Bound states of a waveguide link with two leads

· · · ↑
· A B C
D E · ↓

The lettered columns are 3, 3, 4 and 4 wide, and the rows, from the top, 5 and 3 high. Each arrow continues its row or column to infinity. With hard walls, bound the eigenvalues λₙ of −∇² below the continuum.

Bounds are rounded outwards (lower ones down, upper ones up). Gaps and binding energies come from the printed numbers.

The leads are 4 wide, so the continuum's edge is π²/16 = 0.6168503. Cutting off the leads and separating these pieces, with Neumann conditions on all sides that aren't entirely wall, can only lower any level that lies below the edge:

piece | size | hard on | levels/π²
ABC | 11×5 | left, right | (1/11)² + 0 = 1/121; (2/11)² + 0 = 4/121; (1/11)² + (1/5)² = 146/3025; too high: (2/11)² + (1/5)² = 221/3025
DE | 6×3 | left, right, bottom | (1/6)² + (1/6)² = 1/18; too high: (1/3)² + (1/6)² = 5/36

With four values below 1/16, at most four levels lie there. Hard walls around ABC (11×5, with 146/3025) prove at least one.

Cut each lead off. A hard wall at the cut raises the levels. A Robin wall with the coefficient κ = √(t − ε), where t is that lead's threshold, can only lower any level that lies below the energy ε. With ε at the edge, finite elements (Lehmann–Goerisch from below, Ritz from above) bracket the count:

lead kept, in widths | Robin levels ≥ | hard levels ≤ | count | time
0 | 0.3289, 0.5673, 0.8502 | 0.4656, 0.6862 | 1 to 2 | 0.3 s
1/2 | 0.3893, 0.5738, 0.7061 | 0.4082, 0.6000, 0.9517 | 2 | 0.4 s
3/2 | 0.3980, 0.5792, 0.6452 | 0.3986, 0.5838, 0.7328 | 2 | 0.2 s

Putting ε at each level gives the lower bounds below, and trial tails that decay at the rate κ give the upper ones. Binding is the edge minus the upper bound.

n | κ | lower | upper | binding/edge | gap/binding
1 | 0.4674 | 0.398307 | 0.398312 | 35.4% | 0.0023%
2 | 0.1887 | 0.581214 | 0.581223 | 5.78% | 0.025%

So exactly two levels lie below the edge. The maps give the trial probabilities in percent (uncertified), with the sign of ψ, or ± where both signs matter.

n = 1, with 7% in the leads:
 ·  5 39 49
<1 <1  ·  ·

n = 2, with 15% in the leads:
  · +30 +33 −20
 <1  +2   ·   ·